Weighted cluster bounds for the extended Hubbard model on the square lattice at n = 4/5

Spin-½ electrons move on an infinite two-dimensional lattice. The bond vectors, in the lattice basis, are (1,0), (0,1). Each site has four bonds.

  H = Σ_bonds [−t T_ij + V n_i n_j] + Σ_sites U d_i,

with T_ij = Σ_σ (c†_iσ c_jσ + h.c.), n_i = n_i↑ + n_i↓ and d_i = n_i↑ n_i↓. Here t = 1, V = 0.5 and U = 2. There are n = 4/5 electrons per site, and e is the ground-state energy per site. How well do clusters of 2 to 8 sites bound e from below?

Bounds are rounded outwards (lower ones down, upper ones up). Unless stated otherwise, gaps and percentages come from the printed numbers.

Single bonds. Sharing each site's terms equally among its bonds writes H as a sum of two-site operators h.
  2 per cell: h = −T_12 + 0.5 n_1 n_2 + 0.5(d_1 + d_2). Its covalent and even ionic singlets form [[0.5, −2], [−2, 0.5]]. With N = 0 to 4 electrons the lowest levels are 0, −1, −1.5, 0.5 and 3.
A bond holds N = 8/5 on average, and the cheapest mixture has N = 1 and 2, with weights 2/5 and 3/5, so e ≥ 2 × [2/5 × (−1) + 3/5 × (−1.5)] = −2.6000.

Upper bounds come from trial states. Uncorrelated sites, filled at random so as to minimize just the on-site terms, have energy 0.64. A Hartree–Fock state with no appreciable local spins and about equal densities on all sites gives e ≤ −0.7012. Separate strips holding 7/8 of the bonds, in matrix-product states of bond dimension 50, give e ≤ −0.5453. A gap is the distance from a lower bound to −0.7012, relative to the energy 0.64 + 0.7012 = 1.3412 gained over the uncorrelated sites.

Anderson's clusters. Averaging a ground state over the lattice's symmetries keeps its energy and gives equivalent terms equal means. So if a cluster operator h has the same total coefficient, for each type of term, as one cell of H − μ Σ n_i, then e − 0.8μ = ⟨h⟩, which is at least the lowest level λ of h over all sectors of particle number and Sᶻ. Each bound has its own best μ, and a cluster's means refer to a mixture of the lowest states of h with the right density. The table gives the lower bound on e when each total is shared equally, and when the shares are optimized. Sites are named by position, so 10 is the site at (1,0).
row | sites | shape | bonds | largest sector | equal weights | optimized | gap | seconds
(a) | 00 01 10 | path | 2 | 9 | −2.0944 | −2.0684 | 102% | <0.1
(b) | 00 01 10 11 | 4-ring | 4 | 36 | −1.2740 | −1.2740 | 43% | <0.1
(c) | 00 01 02 11 | star | 3 | 36 | −1.5473 | −1.5044 | 60% | <0.1
(d) | 00 01 02 10 11 | 4-ring, one dangling site | 5 | 100 | −1.4986 | −1.2394 | 40% | 0.2
(e) | 01 10 11 12 21 | star | 4 | 100 | −1.2665 | −1.1801 | 36% | <0.1
(f) | 00 01 02 10 11 12 | two 4-rings | 7 | 400 | −1.2968 | −1.1842 | 36% | 0.3
(g) | 01 02 10 11 12 21 | 4-ring, two dangling sites | 6 | 400 | −1.3718 | −1.1614 | 34% | 0.5
(h) | 00 01 02 10 11 12 21 | two 4-rings, one dangling site | 8 | 1225 | −1.3251 | −1.1228 | 31% | 1
(i) | 00 01 02 10 11 12 20 21 | three 4-rings | 10 | 4900 | −1.2433 | −1.0646 | 27% | 9
(j) | 01 02 10 11 12 13 21 22 | two 4-rings, two dangling sites | 9 | 4900 | −1.3045 | −1.0883 | 29% | 5
With equal weights (d), (f), (g), (h) and (j) each lose to some smaller cluster. Optimized, (d) with 5 sites beats every equal-weight row. At equal size, optimized (e) beats (d) and (g) beats (f) despite having fewer bonds.

Number the sites as listed, from 1. Row (a) has bonds 12 13. Its optimized weights, at μ = 1.65, round to
  h = −2(T_12 + T_13)/2 + 1.7 d_1 + 0.3(d_2 + d_3)/2 + (n_1 n_2 + n_1 n_3)/2 − 0.77 n_1 − 0.88(n_2 + n_3)/2.
With 0, 1, 2, … electrons the lowest levels are about 0.00, −2.03, −3.388, −3.390, −3.375, −0.92, 2.70. The proved minimum gives e ≥ −3.3896 + 1.65 × 0.8 = −2.0696. A separate certificate, not shown, has less rounded coefficients, and its own minimum over all particle numbers gives −2.0684.

Row (e) has bonds 13 23 34 35. Its optimized weights, at μ = 1.856, round to
  h = −2(T_13 + T_23 + T_34 + T_35)/4 + 0.309(d_1 + d_2 + d_4 + d_5)/4 + 1.691 d_3 + (n_1 n_3 + n_2 n_3 + n_3 n_4 + n_3 n_5)/4 − 0.884(n_1 + n_2 + n_4 + n_5)/4 − 0.972 n_3.
The levels are about 0.00, −1.66, −2.665, −2.644, −2.646, −2.665, −2.647, −2.648, −2.665, −0.80, 2.29. The proved minimum gives e ≥ −2.6651 + 1.856 × 0.8 = −1.1803. A separate certificate with less rounded coefficients gives −1.1801.

Row (g) has bonds 12 14 25 34 45 46. Its optimized weights, at μ = 1.83, round to
  h = −0.16(T_12 + T_25)/2 − 1.01(T_14 + T_45)/2 − 0.83(T_34 + T_46)/2 + 0.24(d_1 + d_5)/2 + 0.1 d_2 + 0.18(d_3 + d_6)/2 + 1.48 d_4 + 0.05(n_1 n_2 + n_2 n_5)/2 + 0.45(n_1 n_4 + n_4 n_5)/2 + 0.5(n_3 n_4 + n_4 n_6)/2 − 0.48(n_1 + n_5)/2 − 0.03 n_2 − 0.43(n_3 + n_6)/2 − 0.89 n_4.
The levels are about 0.00, −1.54, −2.50, −2.58, −2.624, −2.625, −2.628, −2.607, −2.603, −2.47, −2.27, −0.50, 2.34. The proved minimum gives e ≥ −2.6277 + 1.83 × 0.8 = −1.1637. A separate certificate with less rounded coefficients gives −1.1614.

Row (j) has bonds 12 14 25 34 45 47 56 58 78. In its certificate, at μ = 1.44, h is the sum over rows of the coefficient times the average of the operators.
operators | equal share | mean at equal shares (uncertified) | optimized coefficient, rounded
T_ij, total −2:
  T_12, T_78 | 2/9 | 1.43 | −0.19
  T_14, T_25, T_47, T_58 | 4/9 | 0.82 | −1.04
  T_34, T_56 | 2/9 | 1.22 | −0.28
  T_45 | 1/9 | 0.36 | −0.49
d_i, total 2:
  d_1, d_2, d_7, d_8 | 1/2 | 0.15 | 0.44
  d_3, d_6 | 1/4 | 0.12 | 0.09
  d_4, d_5 | 1/4 | 0.10 | 1.47
n_i n_j, total 1:
  n_1 n_2, n_7 n_8 | 2/9 | 0.45 | 0.04
  n_1 n_4, n_2 n_5, n_4 n_7, n_5 n_8 | 4/9 | 0.43 | 0.48
  n_3 n_4, n_5 n_6 | 2/9 | 0.38 | 0.3
  n_4 n_5 | 1/9 | 0.38 | 0.18
n_i, total −1.44:
  n_1, n_2, n_7, n_8 | 1/2 | 0.84 | −0.24
  n_3, n_6 | 1/4 | 0.88 | −0.26
  n_4, n_5 | 1/4 | 0.65 | −0.94
The levels are about 0.00, −1.12, −1.94, −2.09, −2.209, −2.237, −2.241, −2.240, −2.229, −2.16, −2.07, −1.85, −1.61, −1.12, −0.49, 1.13, 3.12. The proved minimum gives e ≥ −2.2409 + 1.44 × 0.8 = −1.0889. A separate certificate with less rounded coefficients gives −1.0883. Equal weights let ⟨T_12⟩ exceed ⟨T_45⟩ by 1.07, and the optimum brings both to about 0.94.

Reweighting (j) gains 0.2162, or 36% of its gap at equal weights. By the unrounded bounds of separate runs, reweighting only T_ij gives 83% of that gain, only n_i gives 10%, only d_i gives 4% and only n_i n_j gives 2%. Reweighting all but T_ij gives 48%, all but n_i gives 95%, all but d_i gives 85% and all but n_i n_j gives 98%.

The gap 0.3871 of (j) splits among the terms of H by the difference of their uncertified means:
term | coefficient per site | mean in the bound | in the best trial state | part of the gap
T_ij | −2 | 0.93664 | 0.79149 | 0.2903
d_i | 2 | 0.13537 | 0.16000 | 0.0493
n_i n_j | 1 | 0.51425 | 0.56169 | 0.0474
These approximate parts add up to 0.3870.

Result: −1.0646 ≤ e ≤ −0.7012, a gap of 27%. The lower bound comes from row (i), by a separate certificate that is not shown.